Raising a lower bound a few operators at a time: 5 electrons in 6 orbitals of Ni(CN)H⁺

Ni(CN)H⁺, linear at the metal. It lies along z. Bond lengths in Å: C–N 1.17. We keep 5 electrons in 6 localized ROHF/def2-SVP orbitals of the doublet, and freeze the other 36. Filled in the mean field: 1 = dyz(Ni), 2 = dx²−y²(Ni). Half filled: 3 = πy(C–N). Empty: 4 = πy*(C–N), 5 = outer dx²−y²(Ni), 6 = outer dyz(Ni). Outer orbitals lie beyond the valence shells.

Let a_p and b_p remove an up and a down electron from orbital p, and E_pq = a_p†a_q + b_p†b_q. Then H = Σ h_pq E_pq + ½ Σ (pq|rs) (E_pq E_rs − δ_qr E_ps) is defined by these rounded integrals, with h_pq = h_qp and (pq|rs) = (qp|rs) = (rs|pq). Any others are set to zero. That can drop small repulsion integrals. With that and the rounding, this H is only a model of the active space. Energies are in millihartree.
h11 = −3958, h22 = −3898, h33 = −1729, h44 = −1470, h55 = −1508, h66 = −1516, h13 = 159, h14 = 179, h16 = 676, h25 = 700, h34 = −203, h36 = −100, h46 = −209
(11|11) = 995, (11|22) = 926, (11|33) = 217, (11|44) = 256, (11|55) = 640, (11|66) = 671, (22|22) = 1010, (22|33) = 209, (22|44) = 244, (22|55) = 682, (22|66) = 637, (33|33) = 562, (33|44) = 526, (33|55) = 201, (33|66) = 221, (44|44) = 548, (44|55) = 232, (44|66) = 258, (55|55) = 554, (55|66) = 509, (66|66) = 546
(12|12) = 38, (13|13) = 8, (14|14) = 11, (15|15) = 13, (16|16) = 139, (25|25) = 144, (26|26) = 13, (34|34) = 151, (36|36) = 5, (46|46) = 9, (56|56) = 22
(11|13) = −65, (11|14) = −70, (11|16) = −244, (11|25) = −227, (11|34) = 55, (11|36) = 33, (11|46) = 49, (22|13) = −60, (22|14) = −65, (22|16) = −222, (22|25) = −254, (22|34) = 51, (22|36) = 30, (22|46) = 45, (33|13) = 21, (33|14) = 17, (33|16) = −2, (33|25) = −5, (33|34) = −65, (33|36) = −12, (33|46) = −29, (44|13) = 21, (44|14) = 22, (44|16) = −2, (44|25) = −8, (44|36) = −13, (44|46) = −26, (55|13) = −34, (55|14) = −35, (55|16) = −99, (55|25) = −103, (55|34) = 44, (55|36) = 17, (55|46) = 29, (66|13) = −34, (66|14) = −34, (66|16) = −96, (66|25) = −101, (66|34) = 53, (66|36) = 18, (66|46) = 31
(12|15) = −13, (12|23) = −3, (12|24) = −4, (12|26) = −12, (12|35) = 2, (12|45) = 2, (12|56) = 20, (13|14) = 9, (13|16) = 24, (13|25) = 21, (13|36) = −4, (13|46) = −6, (14|16) = 28, (14|25) = 24, (14|34) = 9, (14|36) = −5, (14|46) = −5, (15|24) = 2, (15|26) = 13, (16|25) = 116, (16|34) = −2, (16|36) = −13, (16|46) = −15, (24|26) = 2, (25|34) = −4, (25|36) = −12, (25|46) = −14, (34|36) = −10, (34|46) = 3, (36|46) = 5, (45|56) = 2

E₀ is the lowest energy of this finite-basis H for 5 electrons with total spin 1/2. ⟨H⟩ is linear in the moments γ_pq = ⟨E_pq⟩ and Γ(pq|rs) = ⟨E_pq E_rs⟩ − δ_qr γ_ps, the spin-free one- and two-electron reduced density matrices (RDMs). As H is real, we can take the state to be real, with γ_pq = γ_qp and Γ(pq|rs) = Γ(rs|pq) = Γ(qp|sr). Minimizing ⟨H⟩ over all values of the moments that meet a chosen set of necessary conditions is a semidefinite program, and gives a lower bound (the variational 2-RDM method, or bootstrap).

Our operators are the excitations E_pq, the triplet excitations M_pq = √6 b_p†a_q, the singlet pairs S_pq = b_q a_p + b_p a_q, the triplet pairs T_pq = √6 a_q a_p, the hole pairs S† and T†, and c_p = √2 a_p and c†. The square roots only clear fractions. Averaging a state over all directions of its spin leaves γ and Γ unchanged, so we always do so, for trial states too. Then γ and Γ determine the averages of our operators' products. Normal ordering gives
⟨E_pq†E_rs⟩ = δ_pr γ_qs + Γ(qp|rs)
⟨M_pq†M_rs⟩ = 3δ_pr γ_qs − Γ(qp|rs) − 2Γ(qs|rp)
⟨S_pq†S_rs⟩ = Γ(pr|qs) + Γ(ps|qr)
For holes, add 2δ_pq w_rs + 2δ_rs w_pq − δ_ps w_rq − δ_rq w_ps to each Γ(pq|rs), where w = δ − γ.

The N-representability conditions that we impose are:
- Sum rules, two for the number of electrons and one for the total spin: Σ γ_pp = 5, Σ_r Γ(pq|rr) = 4γ_pq and Σ Γ(pq|qp) = −4.
- Box bounds: 0 ≤ γ_pp ≤ 2, 0 ≤ Γ(pp|qq) ≤ 4, and any other γ is within ±1 and Γ within ±2.
- ⟨A†A⟩ ≥ 0 for each single operator A above.
- The square O†O has ⟨O†O⟩ ≥ 0 for every real combination O of the operators in a chosen basis, so that their moment matrix ⟨A†B⟩ is positive semidefinite. It has a block for each type of operator, and the constant 1 counts as type E. Complete blocks give the P (S, T), Q (S†, T†) and G (E, M) conditions.

This H is small enough to diagonalize, so we do that first. To make a trial state, we take the main kets of the exact lowest state, and optimize and round their amplitudes. This trial state, which we don't normalize, gives an upper bound. In its kets, pq creates the singlet pair a_p†b_q† + a_q†b_p†, pp creates a_p†b_p†, and a lone p creates a_p†.
ψ = 500|11 22 3⟩ − 21|11 55 3⟩ − 20|22 66 3⟩ − 14|16 25 3⟩ − 14|22 33 1⟩ + 7|22 33 6⟩ − 7|22 46 3⟩ + 6|14 22 3⟩ + 6|22 44 1⟩ + 6|25 33 1⟩ − 5|14 25 3⟩ + 4|22 33 4⟩ − 4|22 44 3⟩ + 3|11 25 3⟩ + 3|16 22 3⟩ + 2|11 25 6⟩ − 2|11 66 3⟩ + 2|12 56 3⟩ + 2|16 55 3⟩ − 2|22 55 3⟩ − 2|22 66 1⟩ + 2|25 66 3⟩ + |25 46 3⟩ + |55 66 3⟩
Its energy is U ≈ −10991.657, and its correlation energy, counted from its first ket, is 28. The orbitals hold 1.99, 1.99, 1.00, 0.00, 0.01 and 0.01 electrons. By the gap we mean U minus the lower bound, and by a gain or loss a rise or fall of the lower bound. We also solve with complete blocks beforehand, and use that bound and E₀ to judge our progress and decide when to stop.

We start with the operators that come nearest to annihilating ψ, those whose ⟨A†A⟩ in ψ is under 0.2 times its average over all states with this number and spin:
Block E: all but the constant, E11, E22, E31, E32, E33, E41, E42, E43, E51, E52, E53, E61, E62 and E63
Block M: all but M31, M32, M33, M41, M42, M43, M51, M52, M53, M61, M62 and M63
Block S: all but S11, S12, S13, S22 and S23
Block S†: all but S34†, S35†, S36†, S44†, S45†, S46†, S55†, S56† and S66†
Block T: all but T12, T13 and T23
Block T†: all but T34†, T35†, T36†, T45†, T46† and T56†
Block c: c4, c5, c6
Block c†: c1†, c2†
The bound is then −12768.

At each step we look for single operators or small groups that would rule out the current minimizer, and shortlist them, mainly by cheap estimates that use ψ. We try each candidate by solving again, and keep the one that raises the bound most per operator. Those that we show or work through are picked afterwards: the winner, and a sample that favours large gains and violations. Choices are made before rounding, and ties or very near ties are broken arbitrarily. Gains, losses and computed bounds follow from the rounded gaps, so a very small gain or loss shows as zero. Moments, matrix entries, weights and other diagnostics are each rounded from unrounded values, so they can disagree in the last digits, or show as zero when small. Numbers are computed in floating point unless they are called proved. Proved bounds are rounded outwards, and the windows between them come from the printed numbers, as do percentages. By the minimizer we mean the optimal moments, taken near their analytic centre if they aren't unique.

The dual solution is a certificate: it writes ⟨H⟩ as the bound plus nonnegative terms, such as weighted squares. A term's slack is its value in ψ, so the slacks add up to the gap and show where the bound, or ψ, falls short. In a tight certificate, an operator's square can therefore have a large weight only if the operator nearly annihilates ψ. A certificate's split into squares isn't unique, so squares that we quote in different places can come from different splits.

Step 1. The gap is 1776. We try 31 candidates, and show 8.
Slack in each block or other part of the certificate, leaving out any that rounds to zero: box bounds 1750, single operators 4, E 1, M 3, S 5, S† 5, T 5, T† 3.
Terms with most slack, taking at most one from each block: 232(2 + Γ(16|25)) has 436; 144(2 + Γ(25|25)) has 276; 139(2 + Γ(16|16)) has 267.
(a) The minimizer has Γ(16|36) = 2 (0.00 in ψ; coefficient −26 in ⟨H⟩, counting every term with this moment) and Γ(16|16) = −2 (−0.08 in ψ; coefficient 139 in ⟨H⟩). For A = S11†, B = S13† and C = S66†,
⟨A†A⟩ = 4 − 4γ11 + 2Γ(11|11) = 0
⟨A†B⟩ = −2γ13 + 2Γ(11|13) = 0, ⟨B†B⟩ = 2 − γ11 − γ33 + Γ(11|33) + Γ(13|31) = 0
⟨A†C⟩ = 2Γ(16|16) = −4, ⟨B†C⟩ = 2Γ(16|36) = 4, ⟨C†C⟩ = 4 − 4γ66 + 2Γ(66|66) = 4
So O = A − B + C has ⟨O†O⟩ = −12, against 3.7 in ψ.
Adding S66† would constrain Γ(16|16), Γ(16|36) and Γ(26|26), whose box-bound terms have slack 267 + 52 + 26 = 345. It gains 339.
(b) The minimizer has Γ(13|14) = −2 (−0.01 in ψ; coefficient 18 in ⟨H⟩) and Γ(14|14) = −2 (−0.02 in ψ; coefficient 11 in ⟨H⟩). For A = M13, B = M14 and C = M41,
⟨A†A⟩ = 3γ33 − 2Γ(11|33) − Γ(13|31) = 0
⟨A†B⟩ = 3γ34 − 2Γ(11|34) − Γ(13|41) = 0, ⟨B†B⟩ = 3γ44 − 2Γ(11|44) − Γ(14|41) = 0
⟨A†C⟩ = −3Γ(13|14) = 6, ⟨B†C⟩ = −3Γ(14|14) = 6, ⟨C†C⟩ = 3γ11 − 2Γ(11|44) − Γ(14|41) = 6
So O = A + B − C has ⟨O†O⟩ = −18, against 5.8 in ψ.
Adding M41 would constrain Γ(14|16), Γ(14|25), Γ(13|14), Γ(14|34) and 4 more, whose box-bound terms have slack 110 + 94 + 36 + 36 + 58 = 334. It gains 227.
Gains from other candidates: E51 → 89; E52 → 912; E61 → 924; M61 → 606; M63 → 75; S11 → 554.
We keep E61, which moves an electron from dyz(Ni) to outer dyz(Ni).

Step 2. The gap is 852. We try 29 candidates.
Slack by part: box bounds 775, E 62, M 3, S 2, S† 5, T 2, T† 3.
The off-diagonal moments that lower the minimizer's energy most, relative to ψ, are Γ(25|25) = −2 (−0.08 in ψ; coefficient 144 in ⟨H⟩), Γ(13|22) = 2 (0.06 in ψ; coefficient −120 in ⟨H⟩), Γ(11|36) = −2 (0.00 in ψ; coefficient 66 in ⟨H⟩) and Γ(11|13) = 1.02 (0.03 in ψ; coefficient −130 in ⟨H⟩).
As a check, we then solve for each operator not yet in block E, with these gains: the constant → 7; E11 → 7; E22 → 8; E31 → 131; E32 → 3; E33 → 8; E41 → 207; E42 → 15; E43 → 51; E51 → 78; E52 → 509; E53 → 3; E62 → 79; E63 → 83.
And for each not yet in block M: M31 → 58; M32 → 32; M33 → 22; M41 → 122; M42 → 57; M43 → 56; M51 → 109; M52 → 304; M53 → 31; M61 → 81; M62 → 102; M63 → 17.
And for each not yet in block S†: S34† → 37; S35† → 2; S36† → 32; S44† → 54; S45† → 15; S46† → 37; S55† → 232; S56† → 54; S66† → 29.
And for each not yet in block T†: T34† → 3; T35† → 2; T36† → 16; T45† → 0; T46† → 9; T56† → 19.
The best of these is also the best of our candidates. We keep E52, which moves an electron from dx²−y²(Ni) to outer dx²−y²(Ni).

Step 3. The gap is 343. We try 26 candidates, and show 12.
Terms with most slack: the square of E16 + 0.93 E25 + 0.44 E61 + 0.42 E14 + … with weight 145 has 61; 26(2 + Γ(15|26)) has 53.
(a) The minimizer has Γ(24|26) = −2 (0.00 in ψ; coefficient 4 in ⟨H⟩), γ22 = 1.82, γ44 = 0.17, Γ(22|44) = 0.32, Γ(22|66) = 0.03, Γ(24|42) = −0.17 and Γ(26|62) = −0.02. For O = M24 − 0.6 M62,
⟨O†O⟩ = [3γ44 − 2Γ(22|44) − Γ(24|42)] + 0.36[3γ22 − 2Γ(22|66) − Γ(26|62)] + 3.6Γ(24|26) = 0.04 + 1.95 − 7.20 = −5.21, against 2.1 in ψ.
Adding M62 would constrain Γ(15|26), Γ(26|26) and Γ(24|26), whose box-bound terms have slack 53 + 26 + 8 = 87. It gains 66.
(b) The minimizer has Γ(14|36) = 2 (0.00 in ψ; coefficient −10 in ⟨H⟩) and Γ(14|34) = −2 (−0.01 in ψ; coefficient 18 in ⟨H⟩). For A = E36, B = E41 and C = E34,
⟨A†A⟩ = γ66 + Γ(36|63) = 0.02
⟨A†B⟩ = Γ(14|36) = 2, ⟨B†B⟩ = γ11 + Γ(14|41) = 1.75
⟨A†C⟩ = γ46 + Γ(34|63) = 0.05, ⟨B†C⟩ = Γ(14|34) = −2, ⟨C†C⟩ = γ44 + Γ(34|43) = 0.19
So O = A − B − 0.9C has ⟨O†O⟩ = −5.8, against 2.0 in ψ.
Adding E41 would constrain Γ(13|14), Γ(14|34), Γ(14|14) and Γ(14|36), whose box-bound terms have slack 36 + 36 + 22 + 20 = 114. It gains 125.
(c) The minimizer has Γ(13|14) = −2 (−0.01 in ψ; coefficient 18 in ⟨H⟩), Γ(14|14) = −2 (−0.02 in ψ; coefficient 11 in ⟨H⟩), Γ(11|11) = 1.46, Γ(33|44) = 0.03, Γ(34|43) = 0.01, Γ(34|44) = −0.03 and Γ(44|44) = 0.07. For O = S11 + 0.9 S34 + 0.9 S44,
⟨O†O⟩ = 2Γ(11|11) + 0.81[Γ(33|44) + Γ(34|43)] + 1.62Γ(44|44) + 3.6Γ(13|14) + 3.6Γ(14|14) + 3.24Γ(34|44) = 2.92 + 0.03 + 0.11 − 7.20 − 7.20 − 0.10 = −11.44, against 3.9 in ψ.
Adding S11 would constrain Γ(13|14), Γ(15|15) and Γ(14|14), whose box-bound terms have slack 36 + 26 + 22 = 84. It gains 102.
Gains from other candidates: M31 → 56; M41 → 114; M51 → 68; M61 → 82; S13 → 68; S34† → 37; S44† → 55; S56† → 54; T56† → 39.
We keep E41, which moves an electron from dyz(Ni) to πy*(C–N).

Step 4. The gap is 217.8. We try 26 candidates, and show 9.
Terms with most slack: 26(2 + Γ(15|26)) has 53; the square of E16 + 0.89 E25 + 0.43 E13 + 0.34 E61 + … with weight 174 has 44.
(a) The minimizer has Γ(15|24) = −2 (0.02 in ψ; coefficient 4 in ⟨H⟩), Γ(11|22) = 3.18, Γ(12|21) = −1.59, Γ(14|25) = −0.08, Γ(44|55) = 0.09 and Γ(45|54) = −0.05. For O = S45 + 0.7 S12,
⟨O†O⟩ = [Γ(44|55) + Γ(45|54)] + 0.49[Γ(11|22) + Γ(12|21)] + 1.4[Γ(14|25) + Γ(15|24)] = 0.04 + 0.78 − 2.91 = −2.09, against 0.94 in ψ.
Adding S12 would constrain Γ(15|26) and Γ(15|24), whose box-bound terms have slack 53 + 8 = 61. It gains 56.0.
(b) The minimizer has Γ(15|26) = −2 (0.05 in ψ; coefficient 26 in ⟨H⟩), Γ(24|26) = −2 (0.00 in ψ; coefficient 4 in ⟨H⟩), γ22 = 1.81, γ44 = 0.18, γ55 = 0.06, Γ(15|42) = 0.00, Γ(15|51) = −0.01, Γ(24|42) = −0.17 and Γ(26|62) = −0.01. For O = E15 + E24 + E62,
⟨O†O⟩ = [γ55 + Γ(15|51)] + [γ44 + Γ(24|42)] + [γ22 + Γ(26|62)] + 2Γ(15|42) + 2Γ(15|26) + 2Γ(24|26) = 0.05 + 0.01 + 1.80 + 0.00 − 4.00 − 4.00 = −6.14, against 2.1 in ψ.
Adding E62 would constrain Γ(15|26), Γ(26|26) and Γ(24|26), whose box-bound terms have slack 53 + 26 + 8 = 87. It gains 79.9.
(c) The minimizer has Γ(26|26) = −2 (−0.01 in ψ; coefficient 13 in ⟨H⟩), Γ(22|22) = 1.65 and Γ(66|66) = 0.01. For O = S66 + 0.7 S22,
⟨O†O⟩ = 2Γ(66|66) + 0.98Γ(22|22) + 2.8Γ(26|26) = 0.02 + 1.62 − 5.60 = −3.96, against 1.9 in ψ.
Adding S22 would constrain Γ(26|26) and Γ(24|26), whose box-bound terms have slack 26 + 8 = 34. It gains 36.5.
Gains from other candidates: E51 and E62 → 114.3; M51 → 61.9; M52 → 58.9; M62 → 63.5; S56† → 53.0; T56† → 36.7.
We keep E62, which moves an electron from dx²−y²(Ni) to outer dyz(Ni).

Step 5. The gap is 137.9. We try 29 candidates, and show 9.
Terms with most slack: the square of E16 + 0.87 E25 + 0.42 E13 + 0.34 E61 + … with weight 177 has 45; 13(2 + Γ(15|15)) has 26; 8.0(2 − Γ(13|36)) has 16.
(a) The minimizer has Γ(15|24) = −2 (0.02 in ψ; coefficient 4 in ⟨H⟩), γ11 = 1.73, γ44 = 0.19, Γ(15|51) = 0.00 and Γ(24|42) = −0.18. For O = E24 + 0.7 E51,
⟨O†O⟩ = [γ44 + Γ(24|42)] + 0.49[γ11 + Γ(15|51)] + 1.4Γ(15|24) = 0.01 + 0.85 − 2.80 = −1.94, against 1.0 in ψ.
Adding E51 would constrain Γ(15|15) and Γ(15|24), whose box-bound terms have slack 26 + 8 = 34. It gains 34.4.
(b) The minimizer has Γ(13|36) = 2 (0.00 in ψ; coefficient −8 in ⟨H⟩), γ33 = 1.13, γ66 = 0.05, Γ(11|66) = 0.01, Γ(16|33) = −0.24, Γ(16|61) = 0.01 and Γ(33|33) = 0.28. For O = M16 + 0.7 M33,
⟨O†O⟩ = [3γ66 − 2Γ(11|66) − Γ(16|61)] + 0.49[3γ33 − 3Γ(33|33)] − 1.4[2Γ(13|36) + Γ(16|33)] = 0.12 + 1.25 − 5.26 = −3.89, against 1.5 in ψ.
Adding M33 would constrain Γ(13|36), whose box-bound term has slack 16. It gains 23.1.
Gains from other candidates: E22 → 8.4; E31 → 36.0; M51 → 30.7; S11 → 43.0; S13 → 18.6; S36† → 28.5; S55† → 38.1.
We keep S11, which takes a singlet pair from dyz(Ni).

Step 6. The gap is 94.9. We try 29 candidates, and show 9.
(a) The minimizer has Γ(13|36) = 2 (0.00 in ψ; coefficient −8 in ⟨H⟩), Γ(13|33) = 0.95 (0.03 in ψ; coefficient 42 in ⟨H⟩), Γ(11|33) = 2.02, Γ(13|31) = −0.77, Γ(16|33) = −0.22, Γ(33|33) = 0.20, Γ(33|36) = 0.07, Γ(33|66) = 0.04 and Γ(36|63) = 0.04. For O = S13 − 0.9 S36 − 0.8 S33,
⟨O†O⟩ = [Γ(11|33) + Γ(13|31)] + 0.81[Γ(33|66) + Γ(36|63)] + 1.28Γ(33|33) − 1.8[Γ(13|36) + Γ(16|33)] − 3.2Γ(13|33) + 2.88Γ(33|36) = 1.25 + 0.06 + 0.26 − 3.20 − 3.04 + 0.20 = −4.47, against 0.91 in ψ.
Adding S13 gains 25.5.
(b) The minimizer has γ33 = 1.10. For O = E13 − 0.8 E63,
⟨O†O⟩ = [γ33 + Γ(13|31)] + 0.64[γ33 + Γ(36|63)] − 1.6Γ(13|36) = 0.33 + 0.73 − 3.20 = −2.14, against 0.65 in ψ.
Adding E63 gains 27.2.
(c) The minimizer has γ36 = −0.98 (0.00 in ψ; coefficient −200 in ⟨H⟩) and γ66 = 0.05. For O = E36 + 0.6,
⟨O†O⟩ = [γ66 + Γ(36|63)] + 0.36 + 1.2γ36 = 0.09 + 0.36 − 1.18 = −0.73, against 0.37 in ψ.
Adding the constant gains 8.6.
Gains from other candidates: E22 → 7.7; M33 → 23.1; M41 → 10.2; S45† → 8.4; T13 → 18.7; T45† → 6.8.
We keep E63, which moves an electron from πy(C–N) to outer dyz(Ni).

If a square averages to −v at the minimizer, forcing it up to zero should raise the bound by about kv²/2, where k is its stiffness. A new operator often gains more than that, since it allows other squares too. One extra solve gives the stiffness of every square: 1/k = gᵀ(∇²Φ)⁻¹g, where g is the gradient of that average with respect to the independent moments, and Φ = −μ Σ log det is the interior-point solver's barrier, summed over the blocks and scalar inequalities, at the central path's point with μ = gap/200. These estimates can be a poor guide, so we leave them out at steps where box bounds account for much of the gap.

Step 7. The gap is 67.7. We try 24 candidates, and show 12.
Terms with most slack: the square of E25 + 0.94 E16 + 0.34 E52 + 0.34 E13 + … with weight 197 has 27; 4.0(2 + Γ(15|24)) has 8.
(a) The minimizer has Γ(15|24) = −2 (0.02 in ψ; coefficient 4 in ⟨H⟩). For A = S12† and B = S45†,
⟨A†A⟩ = 2 − γ11 − γ22 + Γ(11|22) + Γ(12|21) = 0.04
⟨A†B⟩ = Γ(14|25) + Γ(15|24) = −2.08, ⟨B†B⟩ = 2 − γ44 − γ55 + Γ(44|55) + Γ(45|54) = 1.84
So O = A + 0.7B has ⟨O†O⟩ = −2.0, against 1.0 in ψ.
Adding S45† would give the enlarged matrix the lowest eigenvalue −1.3, whose eigenvector's square has stiffness 38, which suggests a gain of 32. It gains 8.4.
(b) The minimizer has Γ(15|24) = −2 (0.02 in ψ; coefficient 4 in ⟨H⟩), γ22 = 1.84, γ44 = 0.15, Γ(11|44) = 0.19, Γ(14|25) = −0.08, Γ(14|41) = −0.09, Γ(22|55) = 0.01 and Γ(25|52) = 0.01. For O = M14 − 0.5 M52,
⟨O†O⟩ = [3γ44 − 2Γ(11|44) − Γ(14|41)] + 0.25[3γ22 − 2Γ(22|55) − Γ(25|52)] + [Γ(14|25) + 2Γ(15|24)] = 0.16 + 1.37 − 4.08 = −2.55, against 1.5 in ψ.
Adding M52 would give eigenvalue −2.2 and stiffness 1.6, so we expect 3.9. It gains 9.3.
(c) The minimizer has Γ(13|25) = −0.75 (−0.02 in ψ; coefficient 42 in ⟨H⟩), γ11 = 1.81, γ55 = 0.05 and Γ(13|31) = −0.76. For O = E25 + 0.5 E31,
⟨O†O⟩ = [γ55 + Γ(25|52)] + 0.25[γ11 + Γ(13|31)] + Γ(13|25) = 0.06 + 0.26 − 0.75 = −0.43, against 0.24 in ψ.
Adding E31 would give eigenvalue −0.37 and stiffness 32, so we expect 2.2. It gains 15.6.
Gains from other candidates: the constant → 2.2; E42 → 8.1; E43 → 2.3; M32 → 0.1; M41 → 9.3; M43 → 2.4; S13 → 5.9; S55† → 6.1; T45† → 6.9.
We keep E31, which moves an electron from dyz(Ni) to πy(C–N).

Step 8. The gap is 52.1. We try 24 candidates, and show 11.
(a) The minimizer has Γ(14|34) = −0.40 (−0.01 in ψ; coefficient 18 in ⟨H⟩), Γ(11|33) = 2.23, Γ(13|31) = −1.09 and Γ(44|44) = 0.03. For O = S44 + 0.5 S13,
⟨O†O⟩ = 2Γ(44|44) + 0.25[Γ(11|33) + Γ(13|31)] + 2Γ(14|34) = 0.06 + 0.29 − 0.80 = −0.45, against 0.23 in ψ.
Adding S13 would give eigenvalue −0.49 and stiffness 22, so we expect 2.6. It gains 4.9.
(b) The minimizer has Γ(15|24) = −2 (0.02 in ψ; coefficient 4 in ⟨H⟩), γ11 = 1.93, γ55 = 0.05, Γ(11|44) = 0.23, Γ(14|25) = −0.09, Γ(14|41) = −0.10, Γ(22|55) = 0.01 and Γ(25|52) = 0.01. For O = M25 − 0.5 M41,
⟨O†O⟩ = [3γ55 − 2Γ(22|55) − Γ(25|52)] + 0.25[3γ11 − 2Γ(11|44) − Γ(14|41)] + [Γ(14|25) + 2Γ(15|24)] = 0.12 + 1.36 − 4.09 = −2.61, against 1.5 in ψ.
Adding M41 would give eigenvalue −2.3 and stiffness 18, so we expect 48. It gains 9.2.
(c) The minimizer has γ22 = 1.71 and γ44 = 0.13. For O = M14 − 0.6 M52,
⟨O†O⟩ = [3γ44 − 2Γ(11|44) − Γ(14|41)] + 0.36[3γ22 − 2Γ(22|55) − Γ(25|52)] + 1.2[Γ(14|25) + 2Γ(15|24)] = 0.03 + 1.84 − 4.91 = −3.04, against 2.1 in ψ.
Adding M52 would give eigenvalue −2.3 and stiffness 13, so we expect 34. It gains 11.3.
Gains from other candidates: E42 → 8.2; M42 → 6.6; M63 → 1.5; S12 → 10.7; S36† → 1.6; S45† → 8.3; S66† → 6.8; T45† → 6.7.
We keep M52, which moves an electron from dx²−y²(Ni) to outer dx²−y²(Ni) and flips its spin. The new certificate has M52 in the square of M25 + 0.74 M16 + 0.64 M66 + 0.25 M14 − 0.17 M52 + …, with weight 23, and its cross terms with M52 supply all of the coefficient 4 of Γ(15|24) in ⟨H⟩.

Step 9. The gap is 40.8. We try 28 candidates, and show 11.
Terms with most slack: the square of E16 + 0.99 E25 + 0.2 E52 − 0.2 E66 + … with weight 295 has 13; the square of S66 + 0.62 S16 + 0.57 S34 + 0.5 S55 + … with weight 34 has 3.9; the square of M25 + 0.83 M16 + 0.75 M66 + 0.5 M46 + … with weight 21 has 2.8.
(a) The minimizer has Γ(16|33) = −0.324 (0.01 in ψ; coefficient −4 in ⟨H⟩), γ11 = 1.93, γ33 = 1.12, γ66 = 0.052, Γ(16|16) = −0.21, Γ(16|61) = 0.007 and Γ(33|33) = 0.25. For O = E16 + 0.3 E33 + 0.1 E61,
⟨O†O⟩ = [γ66 + Γ(16|61)] + 0.09[γ33 + Γ(33|33)] + 0.01[γ11 + Γ(16|61)] + 0.66Γ(16|33) + 0.2Γ(16|16) = 0.059 + 0.123 + 0.019 − 0.214 − 0.042 = −0.055, against 0.11 in ψ.
Adding E33 would give eigenvalue −0.19 and stiffness 160, so we expect 2.9. It gains 8.6.
(b) The minimizer has Γ(16|33) = −0.32 (0.01 in ψ; coefficient −4 in ⟨H⟩). For A = E16, B = E33, C = E22 and D = E61,
⟨A†A⟩ = γ66 + Γ(16|61) = 0.06
⟨A†B⟩ = Γ(16|33) = −0.32, ⟨B†B⟩ = γ33 + Γ(33|33) = 1.38
⟨A†C⟩ = Γ(16|22) = −0.08, ⟨B†C⟩ = Γ(22|33) = 1.82, ⟨C†C⟩ = γ22 + Γ(22|22) = 3.16
⟨A†D⟩ = Γ(16|16) = −0.21, ⟨B†D⟩ = Γ(16|33) = −0.32, ⟨C†D⟩ = Γ(16|22) = −0.08, ⟨D†D⟩ = γ11 + Γ(16|61) = 1.93
So O = A + 0.6B − 0.3C + 0.2D has ⟨O†O⟩ = −0.22, against 0.059 in ψ.
Adding E22 and E33 would give eigenvalue −0.35 and stiffness 90, so we expect 5.5. They gain 29.0, and separately they gain 1.1 and 8.6.
Gains from other candidates: E11 and E33 → 28.8; E22, E33 and E43 → 30.5; M33 → 1.8; M43 → 4.4; M61 → 2.5; S13 → 5.3; S34† → 0.8; S36† → 1.9; S66† → 6.0.
We keep E22 and E33. The sum E22 + E55 counts the electrons in dx²−y²(Ni) and outer dx²−y²(Ni) together, and that number fluctuates much less than its parts: its variance is 0.00013 in ψ, against 0.012 for E22 alone. The new certificate has E22 in the square of E25 + 0.89 E16 + 0.78 E33 − 0.42 E22 − 0.2 E55 + …, with weight 174.

Step 10. The gap is 11.79. We try 25 candidates, and show 6.
add | lowest eigenvector of the enlarged matrix | eigenvalue −v | eigenvector's square in ψ | k | kv²/2 | gain
E43 | 0.9 E14 − 0.4 E25 − 0.2 E16 + 0.2 E43 + … | −0.027 | 0.024 | 3400 | 1.2 | 1.50
M43 | 0.9 M14 + 0.2 M25 − 0.1 M43 − 0.1 M13 + … | −0.069 | 0.060 | 200 | 0.48 | 1.21
M61 | 0.7 M16 + 0.6 M25 + 0.2 M14 − 0.07 M61 + … | −0.025 | 0.013 | 4100 | 1.3 | 1.79
S46† | 0.9 S22† + 0.3 S11† + 0.2 S46† − 0.06 S13† + … | −0.059 | 0.059 | 77 | 0.13 | 0.65
S56† | S12† + 0.1 S23† − 0.1 S15† + 0.08 S56† + … | −0.013 | 0.0046 | 9700 | 0.82 | 1.59
S66† | 0.8 S11† + 0.5 S22† − 0.1 S16† + 0.07 S66† + … | −0.017 | 0.0076 | 4500 | 0.65 | 1.64
We keep M61, which moves an electron from dyz(Ni) to outer dyz(Ni) and flips its spin. To see why M16 and M61 go together, note that M16|22 66 3⟩ = −M61|11 22 3⟩. These kets have amplitudes −20 and 500 in ψ, so they cancel in M16 − 0.04 M61. Its square averages to 0.0022 in ψ, against 0.012 for M16 alone. The new certificate has M61 in the square of M25 + 0.98 M16 − 0.18 M36 − 0.06 M61 + …, with weight 78, and its cross terms with M61 supply 18 of the coefficient 26 of Γ(15|26) in ⟨H⟩.

Step 11. The gap is 10.00. We try 30 candidates, and show 8.
Terms with most slack: the square of E34 + 0.53 E16 − 0.44 E36 + 0.17 E25 + … with weight 110 has 1.6; the square of S11† + 0.36 S22† − 0.33 S16† − 0.2 S14† + … with weight 102 has 1.0.
(a) The minimizer has Γ(11|33) = 2.010 (1.991 in ψ) and Γ(13|33) = 0.08 (0.03 in ψ; coefficient 42 in ⟨H⟩). For A = M13 and B = M33,
⟨A†A⟩ = 3γ33 − 2Γ(11|33) − Γ(13|31) = 0.002
⟨A†B⟩ = −3Γ(13|33) = −0.25, ⟨B†B⟩ = 3γ33 − 3Γ(33|33) = 2.97
So O = A + 0.1B has ⟨O†O⟩ = −0.018, against 0.031 in ψ.
Adding M33 would give eigenvalue −0.028 and stiffness 290, so we expect 0.11. It gains 0.39.
(b) The minimizer has γ44 = 0.016 (0.002 in ψ) and Γ(13|33) = 0.08 (0.03 in ψ; coefficient 42 in ⟨H⟩). For A = E33, B = E44, C = E31 and D = 1,
⟨A†A⟩ = γ33 + Γ(33|33) = 1.0280
⟨A†B⟩ = Γ(33|44) = 0.0021, ⟨B†B⟩ = γ44 + Γ(44|44) = 0.020
⟨A†C⟩ = γ13 + Γ(13|33) = 0.169, ⟨B†C⟩ = Γ(13|44) = −0.001, ⟨C†C⟩ = γ11 + Γ(13|31) = 0.99
⟨A†D⟩ = γ33 = 1.0093, ⟨B†D⟩ = γ44 = 0.0157, ⟨C†D⟩ = γ13 = 0.085, ⟨D†D⟩ = 1
So O = A + 0.6B − 0.1C − D has ⟨O†O⟩ = −0.0065, against 0.0065 in ψ.
Adding the constant would give eigenvalue −0.0038 and stiffness 47000, so we expect 0.34. It gains 1.84.
Gains from other candidates: E42 → 0.24; E43 → 1.43; M43 → 1.35; S13 → 1.44; S55† → 1.48; S66† → 1.34.
We keep the constant.

In tables, O combines the new operators, and perhaps some already in the basis, so that its square has a negative average at the minimizer.

Steps 12 to 25, showing only what we keep:
step | gap | add | O | ⟨O†O⟩ | in ψ | gain
12 | 8.16 | S55† | S22† + 0.9 S11† + 0.1 S55† | −0.035 | 0.021 | 1.35
13 | 6.81 | S66† | S11† + S22† + 0.1 S55† + 0.1 S66† | −0.020 | 0.027 | 1.01
14 | 5.80 | S13 | S44 + 0.2 S13 | −0.036 | 0.031 | 0.99
15 | 4.81 | S56† | S12† + 0.05 S56† | −0.0051 | 0.00083 | 0.69
16 | 4.12 | T56† | T12† − 0.03 T56† | −0.0040 | 0.0013 | 0.69
17 | 3.43 | S46† | S22† + 0.1 S46† + 0.05 S55† | −0.015 | 0.020 | 0.50
18 | 2.933 | E43 | E25 − 0.9 E14 − 0.1 E43 + 0.04 E61 | −0.0058 | 0.010 | 0.378
19 | 2.555 | S22 | S55 + 0.7 S66 + 0.06 S22 + 0.04 S11 | −0.011 | 0.0015 | 0.232
20 | 2.323 | M31, M41 | M25 + 0.9 M16 − 0.05 M52 − 0.05 M61 − 0.04 M31 − 0.03 M41 | −0.0088 | 0.0053 | 0.398
21 | 1.925 | M33 | M16 + 0.04 M33 − 0.04 M61 − 0.01 M41 | −0.0021 | 0.0059 | 0.173
22 | 1.752 | S34† | S11† − 0.3 S22† + 0.05 S34† + 0.04 S66† + 0.02 S46† | −0.0015 | 0.0029 | 0.096
23 | 1.656 | S36† | S11† − 0.4 S22† + 0.04 S36† + 0.04 S66† + 0.03 S34† + 0.02 S46† | −0.0010 | 0.0016 | 0.077
24 | 1.579 | T35†, T45† | T12† − 0.03 T56† + 0.016 T35† + 0.01 T45† | −0.00056 | 0.00035 | 0.124
25 | 1.455 | E53 | E26 + 0.1 E53 | −0.0039 | 0.011 | 0.066

With 28 operators added, the bound is −10993.046 and the gap is 1.389. We stop here, because little is left to gain in this way.

To judge what completing one block would gain, we can add up kv²/2 over the negative eigenvectors that it would have at the last minimizer:
block | lowest eigenvalue | Σ kv²/2 | gain
E | −0.00084 | 0.054 | 0.090
M | −0.0043 | 0.060 | 0.136
S | −0.00090 | 0.008 | 0.010
S† | −0.0011 | 0.031 | 0.120
T | −0.0020 | 0.037 | 0.078
T† | 0 | 0 | 0.000
Completing every block, which gives all of P, Q and G, would leave a gap of 1.023. Adding the T1 and T2 conditions as well, ⟨O†O + OO†⟩ ≥ 0 for every cubic O, would leave 0.241.

To see which of the first 18 choices still matter, we take each out of the final basis in turn:
operators | gain when added | loss if removed now
E61 | 924 | 17.28
E52 | 509 | 18.96
E41 | 125 | 3.02
E62 | 79.9 | 0.027
S11 | 43.0 | 0.341
E63 | 27.2 | 0.264
E31 | 15.6 | 2.09
M52 | 11.3 | 0.968
E22, E33 | 29.0 | 10.05
M61 | 1.79 | 0.898
1 | 1.84 | 0.495
S55† | 1.35 | 1.187
S66† | 1.01 | 0.870
S13 | 0.99 | 0.374
S56† | 0.69 | 0.568
T56† | 0.69 | 0.606
S46† | 0.50 | 0.171
E43 | 0.378 | 0.306

The sum-of-squares certificate for the conditions that we chose, rounded to rational numbers and verified in exact arithmetic, proves E₀ ≥ −10993.047. These are some of its main squares:
weight | operator | slack
652 | E16 + 0.39 E25 + 0.32 E33 − 0.44 + … | 0.12
546 | E25 + 0.18 E33 + 0.17 E44 + 0.13 E66 + … | 0.11
130 | M16 + 0.41 M25 − 0.14 M66 − 0.11 M36 + … | 0.08
118 | S22† − 0.17 S25† + 0.16 S11† − 0.08 S16† + … | 0.05
87 | T15 + 0.96 T26 − 0.1 T35 − 0.05 T56 + … | 0.10
87 | M25 − 0.17 M55 − 0.12 M64 + 0.08 M14 + … | 0.03
Since E16 takes an electron from the nearly empty outer dyz(Ni), it nearly annihilates ψ, and its square averages to only 0.011 there.
Since E25 takes an electron from the nearly empty outer dx²−y²(Ni), it nearly annihilates ψ, and its square averages to only 0.012 there.

With the trial state, we have proved −10993.047 ≤ E₀ ≤ −10991.656, a window of 1.391, or 5.0% of ψ's correlation energy. Our earlier diagonalization gave E₀ ≈ −10991.856, so the lower bound is off by 1.191 and the upper by 0.200.